The total spin of the ground state of a Heisenberg magnet on a graph of six sites and eight bonds

Site i has spin sᵢ and spin vector Sᵢ (ħ = 1). How large can the total spin of a ground state be, and how much does a larger spin cost?
  (a) H = S₁·S₂ + S₁·S₃ + 3S₂·S₃ + 2S₂·S₄ + S₃·S₅ + 3S₃·S₆ + 2S₄·S₆ + S₅·S₆, with all spins 1
  (b) H = S₁·S₂ + 2S₁·S₃ + S₂·S₃ + S₂·S₄ + 2S₃·S₅ + S₃·S₆ + S₄·S₆ + S₅·S₆, with all spins 1
  (c) H = S₁·S₂ + S₁·S₃ + S₂·S₃ + S₂·S₄ + S₃·S₅ + S₃·S₆ + S₄·S₆ + S₅·S₆, with all spins 1

Bounds are rounded outwards (lower ones down, upper ones up). Percentages come from the rounded numbers as printed.

(a) First take the state with
  S₃ + S₄ (spin 2) and S₂ + S₆ (spin 2) coupled to spin 0, with scalar product −6
  S₁ᶻ = S₅ᶻ = 1
In a group of sites at its largest spin p, Sᵢ acts as sᵢ/p times the group's spin, and an inner bond gives sᵢsⱼ. A bond between separate factors of the state gives ⟨Sᵢᶻ⟩⟨Sⱼᶻ⟩. This gives ⟨H⟩ = 3·(−3/2) + 2·(−3/2) + 3·(−3/2) + 2·(−3/2) = −15.

If the spins of two groups of sites add up to p ≥ q, the scalar product of their spin vectors is at least −q(p + 1). Over all pairs of a group with total spin S, Σ Sᵢ·Sⱼ = [S(S+1) − Σ sᵢ(sᵢ+1)]/2. Two groups of sites whose spins add up to p and q have, at total spin S, a scalar product of at least [S(S+1) − p(p+1) − q(q+1)]/2. When a block's field μ equals one of its allowed values of S, S(S+1)/2 − μS is least there. A multiplet of spin 3 or more has a member with Σᵢ Sᵢᶻ ≥ 3. On it, write H as the sum of the left sides in
  2(−S₁ᶻ) ≥ −2
  2(−S₅ᶻ) ≥ −2
  S₂·S₄ − (S₂ + S₄)ᶻ ≥ (2 − 2·2)/2 − 1 = −2
  S₄·S₆ − (S₄ + S₆)ᶻ ≥ −2
  S₃·(S₂ + S₆) ≥ −1·3 = −3
  (S₂ + S₆)·(S₃ + S₄) − (S₂ + S₃ + S₄ + S₆)ᶻ ≥ (2 − 2·6)/2 − 1 = −6
  S₁·S₂ + S₁·S₃ + S₂·S₃ − (S₁ + S₂ + S₃)ᶻ ≥ (2 − 3·2)/2 − 1 = −3
  S₃·S₅ + S₃·S₆ + S₅·S₆ − (S₃ + S₅ + S₆)ᶻ ≥ −3
  3Σᵢ Sᵢᶻ ≥ 9
The shared terms add up: −2 − 1 + 3 = 0 for S₁ᶻ, S₅ᶻ; 1 + 1 = 2 for S₂·S₄, S₄·S₆; −1 − 1 − 1 + 3 = 0 for S₂ᶻ, S₄ᶻ, S₆ᶻ, S₃ᶻ; 1 + 1 + 1 = 3 for S₂·S₃, S₃·S₆. So its energy is at least −14.

Every ground state therefore has spin at most 2, and reaching spin 3 costs at least −14 + 15 = 1. Numerically (uncertified) the two energies are −15.206 and −12.110, so that is 32% of the true cost.

(b) First take the state with
  S₁ + S₅ (spin 2) and S₃ coupled to spin 1 down, with scalar product −3 and ⟨S₁ᶻ⟩ = ⟨S₅ᶻ⟩ = −3/4, ⟨S₃ᶻ⟩ = 1/2
  S₄ and S₂ + S₆ (spin 2) coupled to spin 1 up, with scalar product −3 and ⟨S₂ᶻ⟩ = ⟨S₆ᶻ⟩ = 3/4, ⟨S₄ᶻ⟩ = −1/2
The moments follow from a rule: if spins p and q are coupled to total spin S with Sᶻ = S, the first has the mean z component [S(S+1) + p(p+1) − q(q+1)]/(2S + 2). This gives ⟨H⟩ = (−3/4)·(3/4) + 2·(−3/2) + (3/4)·(1/2) − 3/2 + 2·(−3/2) + (1/2)·(3/4) − 3/2 + (−3/4)·(3/4) = −75/8 = −9.375.

A multiplet of spin 3 or more has a member with Σᵢ Sᵢᶻ ≥ 3. On it, write H as the sum of the left sides in
  (1/3)[S₁·S₂ − 2(S₁ + S₂)ᶻ] ≥ (1/3)[(6 − 2·2)/2 − 4] = −1
  (2/3)[S₂·S₄ − 2(S₂ + S₄)ᶻ] ≥ (2/3)[(6 − 2·2)/2 − 4] = −2
  (2/3)[S₄·S₆ − 2(S₄ + S₆)ᶻ] ≥ −2
  (1/3)[S₅·S₆ − 2(S₅ + S₆)ᶻ] ≥ −1
  S₃·(S₁ + S₅) − 2(S₁ + S₃ + S₅)ᶻ ≥ (6 − 2 − 6)/2 − 4 = −5
  (1/3)S₃·(S₁ + S₂ + S₅ + S₆) ≥ −(1/3)·1·5 = −5/3
  (1/3)[S₄·(S₂ + S₆) − 2(S₂ + S₄ + S₆)ᶻ] ≥ (1/3)[(6 − 2 − 6)/2 − 4] = −5/3
  (2/3)[S₁·S₂ + S₁·S₃ + S₂·S₃ − (S₁ + S₂ + S₃)ᶻ] ≥ (2/3)[(2 − 3·2)/2 − 1] = −2
  (2/3)[S₃·S₅ + S₃·S₆ + S₅·S₆ − (S₃ + S₅ + S₆)ᶻ] ≥ −2
  (10/3)Σᵢ Sᵢᶻ ≥ 10
Here 1/3 + 2/3 = 1 for S₁·S₂, S₅·S₆, S₂·S₃, S₃·S₆; −(1/3)·2 − 1·2 − 2/3 + 10/3 = 0 for S₁ᶻ, S₅ᶻ; −(1/3)·2 − (2/3)·2 − (1/3)·2 − 2/3 + 10/3 = 0 for S₂ᶻ; 2/3 + 1/3 = 1 for S₂·S₄, S₄·S₆; −(2/3)·2 − (2/3)·2 − (1/3)·2 + 10/3 = 0 for S₄ᶻ; −(2/3)·2 − (1/3)·2 − (1/3)·2 − 2/3 + 10/3 = 0 for S₆ᶻ; 1 + 1/3 + 2/3 = 2 for S₁·S₃, S₃·S₅; −1·2 − 2/3 − 2/3 + 10/3 = 0 for S₃ᶻ. So its energy is at least −25/3 ≥ −8.3334.

Every ground state therefore has spin at most 2, and reaching spin 3 costs at least −25/3 + 75/8 = 25/24 ≥ 1.0416. Numerically the two energies are −10.085 and −6.923, so that is 33% of the true cost.

(c) First take the state with
  S₁ + S₄ (spin 2) and S₂ + S₆ (spin 2) coupled to spin 0, with scalar product −6
  the singlet S₃·S₅ = −2
This gives ⟨H⟩ = −3/2 − 3/2 − 2 − 3/2 = −13/2 = −6.5.

A multiplet of spin 3 or more has a member with Σᵢ Sᵢᶻ ≥ 3. On it, write H as the sum of the left sides in
  −S₁ᶻ ≥ −1
  −S₅ᶻ ≥ −1
  S₂·S₄ − (S₂ + S₄)ᶻ ≥ −2
  S₄·S₆ − (S₄ + S₆)ᶻ ≥ −2
  S₁·S₂ + S₁·S₃ + S₂·S₃ − (S₁ + S₂ + S₃)ᶻ ≥ (2 − 3·2)/2 − 1 = −3
  S₃·S₅ + S₃·S₆ + S₅·S₆ − (S₃ + S₅ + S₆)ᶻ ≥ −3
  2Σᵢ Sᵢᶻ ≥ 6
Here −1 − 1 + 2 = 0 for S₁ᶻ, S₅ᶻ, S₂ᶻ, S₄ᶻ, S₆ᶻ, S₃ᶻ. So its energy is at least −6.

Every ground state therefore has spin at most 2, and reaching spin 3 costs at least −6 + 13/2 = 1/2 = 0.5. Numerically the two energies are −7.408 and −4.553, so that is 18% of the true cost.